H in an anisotropic trap: a short moment bootstrap, with its complete proof

An electron moves at distance r from a charge 1 fixed at the origin, and at distance ρ from the z axis. A harmonic trap centred on the origin has frequency 3 along z and 10 across. E is the ground-state energy. In atomic units
  H = −∇²/2 + V, with V = −1/r + 50ρ² + 9z²/2.
A large variational calculation gives a computed E, which guides the searches but is not used in the proofs. The task is to bound E from both sides without a basis set, by a proof that can be checked by hand.

The configurations are 0 ≤ ρ ≤ r, and V = −1/r + 9r²/2 + 91ρ²/2. The lowest state is unique and has no nodes, so it is a function of r and ρ. With Δ = ∇²,
  |∇r|² = 1, |∇ρ|² = 1, ∇r·∇ρ = ρ/r, Δr = 2/r, Δρ = 1/ρ.

Let ψ be the lowest state, ⟨X⟩ the mean of X with weight |ψ|², and g = ∇ ln ψ. For any function f, ⟨f(H − E)⟩ = 0, which after integrating by parts reads
  ⟨f|g|²/2 + f(V − E) − Δf/4⟩ = 0.
For any vector field Y, integrating by parts gives
  ⟨Y·g + div Y/2⟩ = 0,
where div(h∇v) = ∇h·∇v + hΔv. Here Y and ∇f must stay bounded near the charges, have no jumps, and grow at most like a power, so that no boundary term is left. The bootstrap keeps a few of these identities, forgets that they come from a wave function, and allows any probability distribution of the configuration and of g that satisfies them. The bound is the lowest energy of any allowed distribution. An identity that this distribution already satisfies can't improve it alone. One that it violates may not either, if other distributions tie with it. To prove a bound, add the identities with multipliers, so that f and Y become sums, and κ multiplies the virial theorem, ⟨|g|²/2 − V′/2⟩ = 0, where V′ is the derivative of V with respect to a dilation, which multiplies each term by its degree in length. Completing the square in g gives
  ⟨f(V − E) − κV′/2 − Δf/4 + div Y/2 − |Y|²/(2(f + κ))⟩ ≤ 0, provided that f ≥ 0 and f + κ ≥ 0.
So if the function in these brackets is nowhere negative with E₀ in place of E, then (E − E₀)⟨f⟩ ≥ 0, and E ≥ E₀. “Proved” means that this was verified rigorously for all configurations by Bernstein subdivision. Proved bounds are rounded outwards. Limits are for ε → 0⁺, and a vanishing probability can still add to a mean that is large there. The distributions are rounded, so they meet even the kept identities only to within about 3% of their terms.

Each round scans a list of 11 simple identities for single additions, taking each f with its matching Y. It also looks for groups, by adding all the identities up to some degree and, if they gain, dropping the least useful in turn. It sets aside additions that gain too little, are numerically doubtful, or would bring more than 6 new identities or 9 in all. Of the rest it keeps the one with the largest estimate of ln(old gap/new gap)/(n + 1), even if another has a better bound. Here n is the number of identities added, and the gap is to the computed E. Any other additions shown are picked afterwards, and only if their bounds are worse and don't nearly tie. The tests on the distributions also come afterwards, and play no part in the choice.

Start with (1) and (2):
  (1) f = 1: ⟨|g|²⟩/2 − ⟨1/r⟩ + 9⟨r²⟩/2 + 91⟨ρ²⟩/2 − E = 0.
  (2) Y = ∇r: ⟨∇r·g⟩ + ⟨1/r⟩ = 0.
With f = 1 and Y = 2∇r, E ≥ 1.1 is proved.
The allowed distribution with the lowest energy is about this one (computed), which no wave function has:
  probability 1 at r = 0.49, ρ = 0 (along the axis), with g = −2∇r

Round 1. Some of the candidate identities, tested on this distribution with E = 1.1:
  (3) Y = ρ∇ρ: ⟨ρ∇ρ·g⟩ + 1 = 0.
    Here the left side is 0 + 1.00 ≈ 1.00.
  (4) Y = r∇r: ⟨r∇r·g⟩ + 3/2 = 0.
    Here the left side is −0.98 + 1.50 ≈ 0.52.
  (5) The virial theorem, from ⟨[H, G]⟩ = 0 for the generator G of dilations: ⟨|g|²⟩/2 − ⟨1/r⟩/2 − 9⟨r²⟩/2 − 91⟨ρ²⟩/2 = 0.
    Here the left side is 2.00 − 1.02 − 1.08 + 0 ≈ −0.10.
Adding identities to those kept so far would give (computed):
  (3): E ≥ 6.7
  (4): E ≥ 2.2
  (5): no gain (meaning under about 1% of what is left to gain)
  (3) and (4): E ≥ 8.0
Keep (3) and (4). With f = 1 and Y = (1 + 2.56r)∇r + 6ρ∇ρ, E ≥ 7.96 is proved.
The allowed distribution with the lowest energy is about this one (computed), which no wave function has:
  probability 0.87 at r = 0.313, ρ = 0.313 (perpendicular to the axis), with g = −1.8∇r − 1.88∇ρ
  probability 0.13 at r = 1.04, ρ = 0 (along the axis), with g = −3.66∇r
  probability 0.77ε at r = ε, ρ = 0 (at the origin, along the axis), with g = −∇r

Round 2. Some of the candidate identities, tested on this distribution with E = 7.96:
  (6) f = ρ²: ⟨ρ²|g|²⟩/2 − 1 − ⟨ρ²/r⟩ + 9⟨r²ρ²⟩/2 + 91⟨ρ⁴⟩/2 − E⟨ρ²⟩ = 0.
    Here the left side is 0.58 − 1.00 − 0.27 + 0.04 + 0.38 − 0.68 ≈ −0.95.
  (7) Y = ρ²∇r: ⟨ρ²∇r·g⟩ + 2⟨ρ²/r⟩ = 0.
    Here the left side is −0.314 + 0.545 ≈ 0.231.
  (5) as above.
    Here the left side is 6.76 − 1.84 − 1.02 − 3.88 ≈ 0.02.
Adding identities to those kept so far would give (computed):
  (6) and (7): E ≥ 8.24
  (5): no gain
Keep (6) and (7). Leaving one of them out would give, for example (computed):
  (6) alone: no gain
With none left out, the optimum is near f = 1 + 0.0903ρ² and Y = (1 + 2.17r + 1.98ρ²)∇r + 6.13ρ∇ρ.
The search goes on, and adds identities in two more rounds. A short proof is then sought for each round in turn, from the last back, and this is the latest round that gives one. The best bound proved along the way, by Bernstein subdivision, is E ≥ 8.394, with f = 1 + 0.05r² + 0.173ρ² and Y = (1.0005 + 2.557r + 0.1r² + 1.5ρ²)∇r + (5.486ρ + 1.67rρ)∇ρ.

For a short proof, settle for E₀ = 8.22. Try larger and larger scales for the multipliers, rounding them to whole numbers one at a time and optimizing the rest again. The shortest proof found has f = 20 + 2ρ² and Y = (20 + 43r + 40ρ²)∇r + 123ρ∇ρ. Then
  Δf = 8
  div Y = 40/r + 375 + 160ρ²/r
  |Y|² = (20 + 43r + 40ρ²)² + 246ρ²(20 + 43r + 40ρ²)/r + 15129ρ²
  U = f(V − E₀) − Δf/4 + div Y/2 = 21.1 + 78ρ²/r + 90r² + 893.56ρ² + 9r²ρ² + 91ρ⁴
No term of f is negative, so it remains to show that 2fU ≥ |Y|². Multiply by D = 25r, which is positive:
  2DU = 1055r + 3900ρ² + 4500r³ + 44678rρ² + 450r³ρ² + 4550rρ⁴
  D|Y|² = 10000r + 43000r² + 123000ρ² + 46225r³ + 682675rρ² + 86000r²ρ² + 246000ρ⁴ + 40000rρ⁴
  N = D(2fU − |Y|²) = 11100r − 43000r² − 45000ρ² + 43775r³ + 212995rρ² − 86000r²ρ² − 238200ρ⁴ + 18000r³ρ² + 140356rρ⁴ + 900r³ρ⁴ + 9100rρ⁶
Put r = ρ + v, with ρ ≥ 0 and v ≥ 0. Then
  N = 11100ρ + 11100v − 88000ρ² − 86000ρv − 43000v² + 256770ρ³ + 344320ρ²v + 131325ρv² + 43775v³ − 324200ρ⁴ − 172000ρ³v − 86000ρ²v² + 158356ρ⁵ + 194356ρ⁴v + 54000ρ³v² + 18000ρ²v³ + 10000ρ⁷ + 11800ρ⁶v + 2700ρ⁵v² + 900ρ⁴v³
    = 5(1092ρ + 529v)(2 − 8ρ − 4v + 7ρ²)²/2 + 5460v(1 − 2v)² + 5ρ(1 − 2ρ)²(32 + 922ρ² + 597v²) + 20ρ + 350v + 360ρ³ + 47930ρ²v + 20ρv² + 775v³ + 129000ρ³v + 6146ρ⁵ + 259107ρ⁴v/2 + 42060ρ³v² + 18000ρ²v³ + 10000ρ⁷ + 11800ρ⁶v + 2700ρ⁵v² + 900ρ⁴v³
In the final forms, every term is a product of squares and of factors that are nonnegative in the allowed ranges, so N ≥ 0 everywhere, and E ≥ 8.22.

For an upper bound, try ψ = P exp(−S), with S = αr and P a polynomial. With the parameters optimized (computed), a constant polynomial gives 10.521. Add up to three more terms, one at a time, for as long as each closes at least 5% of the gap to the computed E and leaves the working short.
For the first of them, eight candidates are tried. The best, and a few of those that do clearly worse, would give:
  r²: 9.195
  r: 9.341
  r⁴: 10.219
Keep r².
The other seven are tried for the next term, and are listed in the same way:
  ρ²: 8.994
  r² − ρ²: 8.994
  rρ²: 8.602
  r³: 9.154
  r: 9.149
Keep rρ².
The other six are tried for the next term, and are listed in the same way:
  r: 8.572
  ρ²: 8.602
  r² − ρ²: 8.602
  r⁴: 8.589
  ρ⁴: 8.549
Keep ρ⁴.

Take S = 13r/2 and P = 1 + 30r² − 45rρ² + 16ρ⁴. By the variational principle E ≤ ⟨WP² + |∇P|²/2⟩/⟨P²⟩, where ⟨X⟩ is now the mean of X with weight exp(−2S). Here
  W = V + ΔS/2 − |∇S|²/2 = 11/(2r) − 169/8 + 9r²/2 + 91ρ²/2
  P² = 1 + 60r² − 90rρ² + 900r⁴ + 32ρ⁴ − 2700r³ρ² + 2985r²ρ⁴ − 1440rρ⁶ + 256ρ⁸
  |∇P|²/2 = 1800r² − 8100rρ² + 4050r²ρ² + 17805ρ⁴/2 − 5760rρ⁴ − 2880ρ⁶/r + 2048ρ⁶
Averaged over directions, ρ² → 2r²/3, ρ⁴ → 8r⁴/15, ρ⁶ → 16r⁶/35, ρ⁸ → 128r⁸/315 and ρ¹⁰ → 256r¹⁰/693. The radial integral has the weight r², with r from 0 to ∞. Every integrand is then a polynomial times an exponential, and ∫rⁿ exp(−kr) = n!/kⁿ⁺¹.
With the exact means, ⟨P²⟩ ≈ 7.9414 and ⟨WP² + |∇P|²/2⟩ ≈ 67.938, which proves E ≤ 8.555.

Together, 8.22 ≤ E ≤ 8.555, a window of 0.335.